Bazley's projection for a perturbed oscillator in three dimensions

(a) A particle in three dimensions has H = −∇² + V with V = V₀ + P, V₀ = r² and P = r²/(r² + 4) (ħ²/2m = 1). E₀ is its lowest energy with angular momentum ℓ = 3. Bound E₀ from below using only matrix elements of 1/P.
(b) As in (a), with P = 4r²/(r² + 4).

Bounds are rounded outwards (lower ones down, upper ones up). Gaps and percentages come from the rounded numbers as printed.

(a) Writing ψ = r³Yf(r), with Y a spherical harmonic, makes f a radial function in 9 dimensions, with ∇²f = f″ + 8f′/r and weight r⁸.

With V₀ alone the levels are eₙ = 4n + 9, so E₀ ≥ 9. As P > 0, Cauchy–Schwarz gives P ≥ Σ|φᵢ⟩(M⁻¹)ᵢⱼ⟨φⱼ| over the first few eigenfunctions, with Mᵢⱼ = (φᵢ, φⱼ/P). This leaves all other levels unmoved. Here 1/P = 1 + 4/r². In units of ‖φ₀‖², integrals are averages over e^(−r²), with ⟨rⁿ⁺²⟩/⟨rⁿ⟩ = (n + 9)/2.

Start with φ₀ = e^(−r²/2):
  M₀₀ = ⟨4/r² + 1⟩ = 8/7 + 1 = 15/7
The lowest level moves to 9 + 7/15 = 142/15, which is under e₁ = 13 and so bounds E₀.

Add φ₁ = (1 − 2r²/9)e^(−r²/2), of energy 13 and squared norm 2/9:
  M₀₁ = ⟨4/r² + 1/9 − 2r²/9⟩ = 8/7 + 1/9 − 1 = 16/63
  M₁₁ = ⟨4/r² − 7/9 − 20r²/81 + 4r⁴/81⟩ = 8/7 − 7/9 − 10/9 + 11/9 = 10/21
On this span the operator is diag(e) + M⁻¹diag(‖φ‖²) = [[2574/271, −16/271], [−72/271, 3658/271]]. Its characteristic equation 271E² − 6232E + 34740 = 0 has no root below 9.4942, which is under e₂ = 17 and so bounds E₀.

Upper bound. Take f = (4 + r²)φ with φ = e^(−5r²/8), where the prefactor cancels the denominator of P. Averaging over the normalized φ², ⟨rⁿ⁺²⟩/⟨rⁿ⟩ = 2(n + 9)/5, so ⟨r²⟩ = 18/5, ⟨r⁴⟩ = 396/25 and ⟨r⁶⟩ = 10296/125. Then
  norm = ⟨r⁴ + 8r² + 16⟩ = 396/25 + 144/5 + 16 = 1516/25
  kinetic = ⟨25r⁶/16 + 15r⁴/2 + 9r²⟩ = 1287/10 + 594/5 + 162/5 = 2799/10
  potential = ⟨r⁶ + 9r⁴ + 20r²⟩ = 10296/125 + 3564/25 + 72 = 37116/125
and E₀ ≤ (2799/10 + 37116/125)/(1516/25) < 9.5124.

So 9.4942 ≤ E₀ ≤ 9.5124, a gap of 3.7% of the shift that P causes (0.498). Numerically (uncertified) E₀ ≈ 9.49836. On the same scale the lower bounds 9.0000, 9.4666 and 9.4942 miss it by 100%, 6.4% and 0.84%, and the upper by 2.8%.

(b) With V₀ alone the levels are eₙ = 4n + 9, so E₀ ≥ 9. Here 1/P = 1/4 + 1/r².

Start with φ₀ = e^(−r²/2):
  M₀₀ = ⟨1/r² + 1/4⟩ = 2/7 + 1/4 = 15/28
The lowest level moves to 9 + 28/15 = 163/15, which is under e₁ = 13 and so bounds E₀.

Add φ₁ = (1 − 2r²/9)e^(−r²/2), of energy 13 and squared norm 2/9:
  M₀₁ = ⟨1/r² + 1/36 − r²/18⟩ = 2/7 + 1/36 − 1/4 = 4/63
  M₁₁ = ⟨1/r² − 7/36 − 5r²/81 + r⁴/81⟩ = 2/7 − 7/36 − 5/18 + 11/36 = 5/42
On this span the operator is diag(e) + M⁻¹diag(‖φ‖²) = [[2979/271, −64/271], [−288/271, 4063/271]]. Its characteristic equation 271E² − 7042E + 44595 = 0 has no root below 10.93, which is under e₂ = 17 and so bounds E₀.

Upper bound. Take f = (4 + r²)φ with φ = e^(−2r²/3), where the prefactor cancels the denominator of P. Averaging over the normalized φ², ⟨rⁿ⁺²⟩/⟨rⁿ⟩ = 3(n + 9)/8, so ⟨r²⟩ = 27/8, ⟨r⁴⟩ = 891/64 and ⟨r⁶⟩ = 34749/512. Then
  norm = ⟨r⁴ + 8r² + 16⟩ = 891/64 + 27 + 16 = 3643/64
  kinetic = ⟨16r⁶/9 + 80r⁴/9 + 100r²/9⟩ = 3861/32 + 495/4 + 75/2 = 9021/32
  potential = ⟨r⁶ + 12r⁴ + 32r²⟩ = 34749/512 + 2673/16 + 108 = 175581/512
and E₀ ≤ (9021/32 + 175581/512)/(3643/64) < 10.978.

So 10.930 ≤ E₀ ≤ 10.978, a gap of 2.5% of the shift that P causes (1.95). Numerically (uncertified) E₀ ≈ 10.9548. On the same scale the lower bounds 9.000, 10.866 and 10.930 miss it by 100%, 4.6% and 1.3%, and the upper by 1.2%.